Ising model on the pyrochlore lattice, with J₁, J₂, J₃′ and Y

The infinite pyrochlore lattice has sites (0,0,0), (1,1,0), (1,0,1), (0,1,1), repeated with periods (2,2,0), (2,0,2) and (0,2,2), with metric R² = x² + y² + z². Each site has a spin σ = ±1, and H = Σ J σᵢσⱼ + Σ Y σᵢσⱼσₖσₗ, counting each pair once, with couplings labelled by symmetry class. Y acts on every image of the 4-site cluster (0,0,0), (1,1,0), (2,2,0), (1,0,1) (12 per site).

class | R² | example | pairs per site
1 | 2 | (0,0,0) to (1,1,0) | 3
2 | 6 | (0,0,0) to (2,−1,1) | 6
3′ | 8 | (0,0,0) to (2,2,0), a site at its midpoint | 3

Bound the ground-state energy per site, E₀, for (J₁, J₂, J₃′, Y) = (5, −1, 1, 1), (3, 1, 2, 1), (−3, −1, −1, 1), (10, 5, 4, −1) and (−3, 3, −2, −1).

With spatial averages C = ⟨σᵢσⱼ⟩ and U = ⟨σᵢσⱼσₖσₗ⟩, the energy per site is E = 3J₁C₁ + 6J₂C₂ + 3J₃′C₃′ + 12YU. An inequality that holds in every state of a small cluster can be averaged over all the cluster's symmetry images. That makes it a linear constraint on these moments in any configuration, periodic or not. Below, a, b, c, … are the values on a cluster's sites, in order, and brackets give the classes of their pairs. Each step adds a constraint that the last optimum violates, and minimizes E again. The steps were picked from a wider search, with the final certificate known.

For (5, −1, 1, 1), E = 15C₁ − 6C₂ + 3C₃′ + 12U. Term by term, E ≥ −36 at the moments (C₁, C₂, C₃′, U) = (−1, 1, −1, −1).
On the equilateral triangle a (0,0,0), b (1,1,0), c (1,0,1) [all pairs in class 1], ⟨(a+b+c)²⟩ = 3 + 6C₁ ≥ 1, as the sum is odd, so L₁ = 1 + 3C₁ ≥ 0. It was −2 at the last optimum; now linear programming gives E ≥ −26 at (−1/3, 1, −1, −1).
On the triangle a (0,0,0), b (1,1,0), c (2,−1,1) [ab in class 1; ac, bc in 2], (a+b−c)² ≥ 1 gives L₂ = 1 + C₁ − 2C₂ ≥ 0. It was −4/3; now E ≥ −22 at (−1/3, 1/3, −1, −1).
On (0,0,0), (1,1,0), (2,2,0) [ab, bc in 1; ac in 3′], (a+b+c)² ≥ 1 gives L₃ = 1 + 2C₁ + C₃′ ≥ 0. It was −2/3; now E ≥ −20 at (−1/3, 1/3, −1/3, −1).
On a (2,1,−1), b (0,0,0), c (1,1,0), d (2,2,0), e (0,1,1), add these lines, whose means follow the arrows:
  2(ad + be) + ac + bc + cd + ce → 8C₁
  2(ab + de) → 4C₂
  2(ae + bd) → 4C₃′
  3(abcd + abce + acde + bcde) → 12U
Over 2⁵ states the least sum is −4, so L₄ = 1 + 2C₁ + C₂ + C₃′ + 3U ≥ 0. It was −8/3; now E ≥ −32/3 at (−1/3, 1/3, 1, −5/9).
On a (0,0,0), b (1,1,0), c (2,2,0), d (1,0,1) [ab, ad, bc, bd in 1; cd in 2; ac in 3′; abcd in U], ⟨(1−a)(1+b)(1+c)(1−d) + (1+a)(1−b)(1−c)(1+d)⟩ = 2 − 2C₂ − 2C₃′ + 2U, so L₅ = 1 − C₂ − C₃′ + U ≥ 0. It was −8/9; now E ≥ −10 at (−1/3, 1/3, 1/3, −1/3).
On a (0,0,0), b (1,1,0), c (2,2,0), d (1,0,1), e (0,1,1), add:
  2de + ad + ae + bd + be → 6C₁
  −(cd + ce) → −2C₂
  abcd + abce → 2U
Over 2⁵ states the least sum is −2, so L₆ = 1 + 3C₁ − C₂ + U ≥ 0. It was −2/3; now E ≥ −9 at (0, 1/2, 0, −1/2).
The certificate is E + 9 = (15/4)L₂ + (27/8)L₄ + (3/8)L₅ + (3/2)L₆, in which no term is negative. From above, a search of periodic cells suggests σ = +1 only at (0,0,0), (2,3,1), (3,1,2), (1,2,3), with periods (4,0,0), (0,4,0), (0,0,4) (16-site cell). Per cell 24 of 48, 24 of 96 and 24 of 48 pairs are antiparallel, which matches the optimum, so E₀ = −9.
Relative to the ordering energy (a uniformly random configuration’s energy minus this one’s), 9, the gap went 300%, 189%, 144%, 122%, 19%, 11%, 0, and dropping one constraint reopens it to 33% (L₂), 73% (L₄), 6.7% (L₅) or 11% (L₆). For general couplings the multipliers are (9J₃′ + 6Y − 3J₁ − 15J₂)/4 on L₂, (9J₃′ + 30Y − 3J₁ − 3J₂)/8 on L₄, (30Y − 3J₁ − 3J₂ − 15J₃′)/8 on L₅ and (3J₁ + 3J₂ − 3J₃′ − 6Y)/2 on L₆. Varying J₂ alone, the proof holds for −2 ≤ J₂ ≤ 0. Above 0 the structure is beaten by σ = −1 only where y ≡ 1 mod 2 (4-site cell), with moments (−1/3, −1/3, 1, −1/3).

For (3, 1, 2, 1), E = 9C₁ + 6C₂ + 6C₃′ + 12U. With L₁ to L₆, E ≥ −8 at (0, −1, −1, 1/3).
On (0,0,0), (2,2,0), (1,0,1) [ac in 1; bc in 2; ab in 3′], (a+b+c)² ≥ 1 gives L₇ = 1 + C₁ + C₂ + C₃′ ≥ 0. It was −1; now E ≥ −7 at (1, −1, −1, −1/3).
On (2,2,0), (1,0,1), (3,1,2) [all pairs in class 2], (a+b+c)² ≥ 1 gives L₈ = 1 + 3C₂ ≥ 0. It was −2; now E ≥ −19/3 at (1/3, −1/3, −1, −1/9).
On the sites of L₅, ⟨(1−a)(1+b)(1−c)(1−d) + (1+a)(1−b)(1+c)(1+d)⟩ = 2 − 4C₁ + 2C₂ + 2C₃′ − 2U, so L₉ = 1 − 2C₁ + C₂ + C₃′ − U ≥ 0. It was −8/9; now E ≥ −6 at (0, −1/3, −2/3, 0).
The certificate is E + 6 = (33/8)L₄ + (3/2)L₇ + (3/8)L₉. Take σ = −1 only at (0,0,0), (1,1,0), (−2,2,0), (−1,3,0), (1,0,1), (0,1,1), (3,2,1), (2,3,1), (0,−2,2), (−2,0,2), (3,1,2), (1,3,2), (0,−1,3), (−1,0,3), (2,1,3), (1,2,3), with periods (4,4,0), (4,0,4), (0,4,4) (32-site cell). Per cell 48 of 96, 96 of 192 and 96 of 96 pairs are antiparallel, and the moments are (0, 0, −1, 0), so E₀ = −6.
Relative to the ordering energy, 6, the gap went 33%, 17%, 5.6%, 0, and dropping one constraint reopens it to 206% (L₄), 5.6% (L₇) or 5.6% (L₉). The simpler choice of σ = −1 only where y ≡ 0, 3 mod 4 (8-site cell) has moments (1/3, −1/3, −1/3, −1/3), so the certificate's nonzero term is L₇ = 2/3, and it lies (3/2)·(2/3) = 1 above the lower bound.

For (−3, −1, −1, 1), E = −9C₁ − 6C₂ − 3C₃′ + 12U. With L₁ to L₉, E ≥ −24 at (1, 1, −1, −1).
On the sites of L₅, ⟨(1−a)(1+b)(1−c)(1+d) + (1+a)(1−b)(1+c)(1−d)⟩ = 2 − 4C₁ − 2C₂ + 2C₃′ + 2U, so L₁₀ = 1 − 2C₁ − C₂ + C₃′ + U ≥ 0. It was −4; now E ≥ −14 at (1, −1/3, 1, −1/3).
On the sites of L₅, ⟨(1−a)(1−b)(1+c)(1+d) + (1+a)(1+b)(1−c)(1−d)⟩ = 2 − 4C₁ + 2C₂ − 2C₃′ + 2U, so L₁₁ = 1 − 2C₁ + C₂ − C₃′ + U ≥ 0. It was −8/3; now E ≥ −54/5 at (1/5, 1/5, 1/5, −3/5).
On a (2,1,−1), b (0,0,0), c (1,1,0), d (2,2,0), e (1,0,1), f (0,1,1), add:
  be + ef − (ac + bc + cd + cf) − 2ce → −4C₁
  ae + de → 2C₂
  −(af + bd) → −2C₃′
  3(acef + bcde) + 2(abcd + abcf + acdf + bcdf) → 14U
Over 2⁶ states the least sum is −6, so L₁₂ = 3 − 2C₁ + C₂ − C₃′ + 7U ≥ 0. It was −8/5; now E ≥ −10 at (1/3, 1/3, 1/3, −1/3).
On a (2,1,−1), b (1,2,−1), c (0,0,0), d (1,1,0), e (2,2,0), f (1,0,1), g (0,1,1), add:
  2(ab + ae + be + cf + cg + fg) − 14(ad + bd + cd + de + df + dg) → −72C₁
  2(ac + af + bc + bg + ef + eg) → 12C₂
  −12(ag + bf + ce) → −36C₃′
  11(abdf + abdg + acde + acdg + adeg + adfg + bcde + bcdf + bdef + bdfg + cdef + cdeg) → 132U
Over 2⁷ states the least sum is −60, so L₁₃ = 5 − 6C₁ + C₂ − 3C₃′ + 11U ≥ 0. It was −4/3; now E ≥ −66/7 at (3/7, 3/7, 3/7, −1/7).
The certificate is E + 66/7 = (57/14)L₅ + (39/14)L₁₀ + (3/7)L₁₁ + (3/7)L₁₃. Take σ = +1 only at (0,0,0), (3,3,0), (5,0,1), (3,0,3), (0,3,3), (1,0,5), with periods (4,2,−2), (2,4,2), (4,−2,6) (36-site cell). Per cell 36 of 108, 60 of 216 and 36 of 108 pairs are antiparallel, and the moments are (1/3, 4/9, 1/3, −2/9), so −66/7 ≤ E₀ ≤ −28/3. The gap, (3/7)·(2/9) = 2/21, comes from L₁₁ = 2/9. The search did not close it.
Relative to the ordering energy, 28/3, the gap went 157%, 50%, 16%, 7.1%, 1.0%, and dropping one constraint widens it to 24% (L₅), 61% (L₁₀), 7.1% (L₁₁) or 7.1% (L₁₃). The simpler choice of σ = +1 only at (0,0,0), (2,3,1), (1,−1,2), (−1,1,2), (2,1,3), (0,0,4), with periods (4,4,0), (4,0,4), (0,4,4) (32-site cell) has moments (1/4, 11/24, 1/4, −7/24), so the certificate's nonzero term is L₁₁ = 5/12, and it lies (3/7)·(5/12) = 5/28 above the lower bound.

For (10, 5, 4, −1), E = 30C₁ + 30C₂ + 12C₃′ − 12U. With L₁ to L₁₃, E ≥ −36 at (−1/3, −1/3, −1/3, 1).
On a (2,1,−1), b (0,0,0), c (2,2,0), d (1,0,1), e (0,1,1) [ac, bd, be, de in 1; ab, ad, cd, ce in 2; ae, bc in 3′], ⟨(a+b+c+d+e)²⟩ = 5 + 8C₁ + 8C₂ + 4C₃′ ≥ 1, so L₁₄ = 1 + 2C₁ + 2C₂ + C₃′ ≥ 0. It was −2/3; now E ≥ −28 at (−1/3, −1/3, 1/3, 1).
On a (2,1,−1), b (1,2,−1), c (0,0,0), d (1,1,0), e (2,2,0), f (1,0,1), g (0,1,1) [ab, ad, ae, bd, be, cd, cf, cg, de, df, dg, fg in 1; ac, af, bc, bg, ef, eg in 2; ag, bf, ce in 3′], ⟨(a+b+c+d+e+f+g)²⟩ = 7 + 24C₁ + 12C₂ + 6C₃′ ≥ 1, so L₁₅ = 1 + 4C₁ + 2C₂ + C₃′ ≥ 0. It was −2/3; now E ≥ −24 at (−1/9, −1/3, 1/9, 1).
On the sites of L₁₃, add:
  2(ab + ae + be + cf + cg + fg) → 12C₁
  2(ac + af + bc + bg + ef + eg) → 12C₂
  2(ag + bf + ce) → 6C₃′
  −(abdf + abdg + acde + acdg + adeg + adfg + bcde + bcdf + bdef + bdfg + cdef + cdeg) → −12U
Over 2⁷ states the least sum is −6, so L₁₆ = 1 + 2C₁ + 2C₂ + C₃′ − 2U ≥ 0. It was −16/9; now E ≥ −14 at (0, −1/3, −1/3, 0).
The certificate is E + 14 = 2L₈ + 3L₁₄ + 3L₁₅ + 6L₁₆. Take σ = −1 only at (0,2,−2), (1,3,−2), (0,3,−1), (0,0,0), (−2,2,0), (3,3,0), (1,0,1), (0,1,1), (3,2,1), (2,3,1), (−2,0,2), (−1,1,2), (−1,0,3), (2,1,3), (1,2,3), (1,1,4), with periods (0,4,0), (4,0,4), (4,0,−4) (32-site cell). Per cell 48 of 96, 128 of 192 and 64 of 96 pairs are antiparallel, which matches the optimum, so E₀ = −14.
Relative to the ordering energy, 14, the gap went 157%, 100%, 71%, 0, and dropping one constraint reopens it to 14% (L₈), 2.9% (L₁₄), 14% (L₁₅) or 71% (L₁₆). As U = (1/2)L₁₄ − (1/2)L₁₆, any configuration within ε of E₀ has −(1/12)ε ≤ U ≤ (1/6)ε.

For (−3, 3, −2, −1), E = −9C₁ + 18C₂ − 6C₃′ − 12U. With L₁ to L₁₆, E ≥ −27 at (1/3, −1/3, 1, 1).
On the sites of L₇, (b+c−a)² ≥ 1 gives L₁₇ = 1 − C₁ + C₂ − C₃′ ≥ 0. It was −2/3; now E ≥ −219/11 at (3/11, −1/11, 7/11, 1).
On the sites of L₅, ⟨(1−a)(1+b)(1+c)(1+d) + (1+a)(1−b)(1−c)(1−d)⟩ = 2 + 2C₂ − 2C₃′ − 2U, so L₁₈ = 1 + C₂ − C₃′ − U ≥ 0. It was −8/11; now E ≥ −15 at (1/3, −1/3, 1/3, 1/3).
On a (2,1,−1), b (3,−1,0), c (0,0,0), d (1,1,0), e (2,2,0), f (1,0,1), g (0,1,1), k (3,2,1), l (2,0,2), add:
  2dg + cf − (ad + df) − 2(cd + ek + fg + fl) − 3ae − 4cg → −14C₁
  5ac + 4gl + 2(ab + af + dk + dl + eg + kl) + ef → 22C₂
  −4(ag + ce + cl) → −12C₃′
  2el − 2fk → 0, in a further class 3, with R² = 8
  2(bc + bk + gk) − 2be − 4al → 0, in a further class 4, with R² = 10
  −(acde + cdef) → −2U
Over 2⁹ states the least sum is −14, so L₁₉ = 7 − 7C₁ + 11C₂ − 6C₃′ − U ≥ 0. It was −4/3; now E ≥ −44/3 at (2/9, −1/3, 2/9, 4/9).
On the sites of L₄, add:
  2(ad + be) − (ac + bc + cd + ce) → 0, in class 1
  2(ab + de) → 4C₂
  2(ae + bd) → 4C₃′
  −3(abcd + abce + acde + bcde) → −12U
Over 2⁵ states the least sum is −4, so L₂₀ = 1 + C₂ + C₃′ − 3U ≥ 0. It was −4/9; now E ≥ −27/2 at (1/2, 0, 1/2, 1/2).
The certificate is E + 27/2 = (9/16)L₉ + (39/16)L₁₈ + (9/8)L₁₉ + (21/8)L₂₀. Take σ = +1 only where x + y − z ≡ 0 mod 8 (8-site cell). Per cell 6 of 24, 24 of 48 and 6 of 24 pairs are antiparallel, which matches the optimum, so E₀ = −27/2.
Relative to the ordering energy, 27/2, the gap went 100%, 47%, 11%, 8.6%, 0, and dropping one constraint reopens it to 7.2% (L₁₈), 11% (L₁₉) or 8.6% (L₂₀). Dropping just L₉ costs nothing. As U = 1/2 − (7/16)L₉ − (17/16)L₁₈ + (1/8)L₁₉ + (1/8)L₂₀, any configuration within ε of E₀ has 1/2 − (7/9)ε ≤ U ≤ 1/2 + (1/9)ε.

The searches whose results were kept took 5 s.